9 to 61 fermions held together by a logarithmic potential in two dimensions

N identical fermions move in the two-dimensional continuum at zero total momentum, with H = Σpᵢ²/2m + Σv(rᵢⱼ) over all pairs and v(r) = ln r. Units are ħ = m = 1. They have four spin states. Bound the bottom E of the spectrum when these hold 5 + 2 + 1 + 1, 10 + 10 + 7 + 1 or 21 + 16 + 14 + 10 particles.

Bounds are rounded outwards (lower ones down, upper ones up), with each boson energy in the summary rounded up. Gaps come from the printed numbers.

Pairs. At zero total momentum H is the sum over pairs of ap² + v with a = 2/N (Hall–Post), so an even pair is above that operator's lowest even level, and an odd pair above its lowest odd one. Even pairs outnumber odd ones by at most Σ(column − row) over the Young diagram whose columns are the spin populations.
Stars. H is also half the sum, over each choice of a central particle, of the others moving independently around it in ap² + v with a = 1/(N − 1) (Lévy-Leblond). They must fill its levels by Pauli's rule. Let Fₙ be the sum of the lowest n states; labels such as 1p count the levels within a partial wave. A spin state with n particles then contributes [(N − n)Fₙ + nFₙ₋₁]/2.
Upper bounds come from determinants of oscillator orbitals, the lowest being exp(−r²/2s), filled in the order x, y, xx, xy, …. With Q quanta, their internal kinetic energy is (Q + (N − 1))/2s, and their potential energy is a sum of Talmi integrals Iₖ, the means of v in the densities r²ᵏ exp(−r²/2s). As v is concave in r², any tangent α + λr² lies above it, and that solvable problem bounds E from the same side (envelope theory).

N = 5 + 2 + 1 + 1. At a = 2/9 the even and odd levels are at least −0.2256 and 0.6341. The diagram gives −4, so at least 20 of the 36 pairs are odd, and E ≥ 16 × (−0.2256) + 20 × 0.6341 ≥ 9.07. At a = 1/8 the lowest states are at or above −0.5133 (1s), 0.3464 (1p ×2), 0.6215 (2s) and 0.8046 (1d ×2), so E ≥ 2 F₅ + 2.5 F₄ + 3.5 F₂ + 9 F₁ = 2 × 1.6056 + 2.5 × 0.8010 + 3.5 × (−0.1669) + 9 × (−0.5133) ≥ 0.009. The determinant has Q = 7 and ⟨H⟩ = 7.5/s + (227/16)I₀ + (293/16)I₁ − (43/16)I₂ + (99/16)I₃. At s = 0.417, I₀, I₁, … ≈ −0.37937, 0.12063, 0.37063, 0.53730, so ⟨H⟩ ≈ 17.99 − 0.84 and E ≤ 17.15. The tangent at r = 1.25 has α ≈ −0.2769 and λ ≈ 0.3200, so E ≤ 36α + 15√(18λ) ≤ 26.04.

N = 10 + 10 + 7 + 1. At a = 1/14 the even and odd levels are at least −0.7931 and 0.0666. The diagram gives −84, so at least 231 of the 378 pairs are odd, and E ≥ 147 × (−0.7931) + 231 × 0.0666 ≥ −101.3. At a = 1/27 the lowest states are at or above −1.1215 (1s), −0.2618 (1p ×2), 0.0133 (2s), 0.1964 (1d ×2), 0.3615 (2p ×2) and 0.5099 (1f ×2), so E ≥ 18 F₁₀ + 10 F₉ + 10.5 F₇ + 3.5 F₆ + 13.5 F₁ = 18 × 0.5038 + 10 × (−0.0061) + 10.5 × (−0.8775) + 3.5 × (−1.2390) + 13.5 × (−1.1215) ≥ −19.7. The determinant has Q = 51 and ⟨H⟩ = 39/s + ⟨V⟩. At s = 0.206, ⟨H⟩ ≈ 189.3 − 57.8 and E ≤ 131.5. The tangent at r = 1.09 has α ≈ −0.4138 and λ ≈ 0.4208, so E ≤ 378α + 78√(56λ) ≤ 222.3.

N = 21 + 16 + 14 + 10. At a = 2/61 the even and odd levels are at least −1.183 and −0.323. The diagram gives −392, so at least 1111 of the 1830 pairs are odd, and E ≥ 719 × (−1.183) + 1111 × (−0.323) ≥ −1210. At a = 1/60 the lowest states are at or above −1.521 (1s), −0.661 (1p ×2), −0.386 (2s), −0.203 (1d ×2), −0.038 (2p ×2), 0.110 (1f ×2), 0.130 (3s), 0.228 (2d ×2), 0.347 (3p ×2), 0.349 (1g ×2), 0.440 (2f ×2), 0.468 (4s) and 0.532 (3d ×2), so E ≥ 20 F₂₁ + 10.5 F₂₀ + 22.5 F₁₆ + 8 F₁₅ + 23.5 F₁₄ + 7 F₁₃ + 25.5 F₁₀ + 5 F₉ = 20 × 0.367 + 10.5 × (−0.165) + 22.5 × (−1.862) + 8 × (−2.211) + 23.5 × (−2.558) + 7 × (−2.905) + 25.5 × (−3.491) + 5 × (−3.601) ≥ −242. The determinant has Q = 171 and ⟨H⟩ = 115.5/s + ⟨V⟩. At s = 0.126, ⟨H⟩ ≈ 917 − 477 and E ≤ 440. The tangent at r = 0.985 has α ≈ −0.5151 and λ ≈ 0.5153, so E ≤ 1830α + 231√(122λ) ≤ 889.

Summary. The first bound puts every pair in the even level. The gap is between the best lower bound and the upper one, relative to the trial state's kinetic energy.
N | no Pauli rule | parity | stars | upper bound | gap
5 + 2 + 1 + 1 | −8.13 | 9.07 | 0.009 | 17.15 | 45% (parity)
10 + 10 + 7 + 1 | −299.8 | −101.3 | −19.7 | 131.5 | 80% (stars)
21 + 16 + 14 + 10 | −2165 | −1210 | −242 | 440 | 74% (stars)
Subtracting the energy of a Gaussian state of as many bosons proves that antisymmetry costs at least 9.07 + 6.98 = 16.05 for N = 9, −19.7 + 287.8 = 268.1 for N = 28 and −242 + 2106 = 1864 for N = 61.